Weighted clusters for the SU(4) Heisenberg model on the doubly decorated CdSO₄ net, J = (1, 1, 1, 1)

SU(4) spins, each with four colours, sit on the infinite CdSO₄ net with two extra sites in a row on every bond. Its 3D cell has ten sites (A1, A2, B1 to B4, C1 to C4), and B2(1,0,0) is B2 shifted by (1,0,0) cells. Each cell's twelve bonds form four symmetry classes:
class 1, J₁ = 1: A1–B1, A1–B2, A2–B3, A2–B4 (making three-site paths)
class 2, J₂ = 1: B1–B2(1,0,0), B3–B4(0,1,0) (making dimers)
class 3, J₃ = 1: A1–C1, A1–C2, A2–C3, A2–C4 (making three-site paths)
class 4, J₄ = 1: C1–C4(0,0,1), C2–C3 (making dimers)
H = Σ J Pᵢⱼ counts each bond once. Pᵢⱼ swaps two sites' colours. Bound the ground-state energy per site, e.

Bounds are rounded outwards (lower ones down, upper ones up). Gaps and percentages come from the printed numbers.

Let p₁, p₂, p₃, p₄ be the means of ⟨P⟩ over each class. Then e = 0.4 p₁ + 0.2 p₂ + 0.4 p₃ + 0.2 p₄. The contents of Young diagrams with at most four rows show p₂ ≥ −1 on a bond, p₄ ≥ −1 on a bond and 2p₁ + 2p₃ ≥ −3 on a four-arm star (A1, B1, B2, C1, C2). Multiplying by 0.2, 0.2 and 0.2 and summing gives e ≥ −1.0000.

Any state bounds e from above. These repeat a unit along the given cell vectors, perhaps with commuting or disjoint gates on top, so that interval arithmetic can evaluate them on the infinite lattice.
optimized unit | repeated by | e ≤
ten unentangled spins | (1,0,0) (0,1,0) (0,0,1) | 10⁻⁶
two 8-site and one 4-site cluster | (1,0,0) (0,2,0) (0,0,1) | −0.6464
two 8-site and one 4-site cluster joined by five 2-site gates | (1,1,0) (1,−1,0) (0,0,1) | −0.6917

For Anderson's cluster bound, spread one cell's total couplings, 4 for p₁, 2 for p₂, 4 for p₃ and 2 for p₄, over the matching terms in a cluster, to make an operator W. Averaged over its symmetry copies, ⟨W⟩ = 10e in the ground state, so e ≥ λ/10 for its lowest eigenvalue λ. The weights can be tuned, and other terms added with weights that cancel over equivalent places, since neither changes that average. These are two of 8 clusters tried with tuned weights, each the best trade-off of bound and simplicity in its size range:
I, A1 with its four neighbours and four further sites: A1, B1, B2, C1, C2, B1(−1,0,0), B2(1,0,0), C3, C4(0,0,1)
II, C1 with its two neighbours and seven further sites: C1, A1, C4(0,0,1), C2, A2(0,0,1), C3, B1, B2, B1(−1,0,0), B2(1,0,0)

The table has certified lower bounds on e, with the number of free weights in brackets. The gap is from a row's best bound to the best trial state's energy, relative to 0.9917, that state's depth below the infinite-temperature energy 0.3.
cluster | sites | bonds by class | equal weights | tuned weights | added pair terms | gap | seconds
I | 9 | 2+2+2+2 | −0.8194 | none free | none free | 13% | 0.1
II | 10 | 2+2+3+2 | −0.8891 | −0.8192 (3) | −0.8154 (10) | 12% | 4
On II, tuned weights close 35% of the gap from −0.8891 and added pair terms 1.9%.

Number the sites of I from 1 to 9. Equal weights put 2 for p₁ on 1–2, 1–3; 1 for p₂ on 2–7, 3–6; 2 for p₃ on 1–4, 1–5; 1 for p₄ on 4–9, 5–8. For the Young diagrams [4,2,2,1], [4,3,1,1], [3,3,2,1], [3,2,2,2], [5,2,1,1], W's lowest levels are −8.1933, −8.1523, −8.0992, −7.9597, −7.1299, and no other sector goes below the least of them. Interval Cholesky factorization proves W ≥ −8.1933, so e ≥ −0.8194.

The best lower bound is the table's entry for II with added pair terms, whose certificate isn't printed. So −0.8154 ≤ e ≤ −0.6917, which is 0.6917 to 0.8154 below the unentangled state's 0.
uncertified mean | optimum of cluster II | best trial state | difference × coefficient in e
p₁ | −0.5625 | −0.5434 | 0.0076
p₂ | −0.8374 | −0.7467 | 0.0181
p₃ | −0.6567 | −0.3735 | 0.1133
p₄ | −0.8012 | −0.8782 | −0.0154
The last column adds up to 0.1236, which differs from cluster II's gap of 0.1237 owing to rounding.

Reusing cluster I, without added terms, at other values of J₃ gives these bounds, beside its uncertified means:
J₃ | e ≥ | p₁ | p₂ | p₃ | p₄
0.25 | −0.7296 | −0.91 | −0.85 | 0.0002 | −0.99
0.5 | −0.7410 | −0.86 | −0.82 | −0.22 | −0.96
0.75 | −0.7715 | −0.79 | −0.78 | −0.38 | −0.92
1.25 | −0.8929 | −0.44 | −0.88 | −0.81 | −0.68
1.5 | −0.9770 | −0.40 | −0.87 | −0.87 | −0.62
2 | −1.1565 | −0.35 | −0.86 | −0.92 | −0.52
Used as a trial state at another J₃, the original ground state has energy e + (0.4 p₃)(J₃ − 1), which can't be below that row's bound. Since e ≤ −0.6917, J₃ = 0.25 gives p₃ ≤ (−0.7296 + 0.6917)/(−0.3) ≤ 0.127.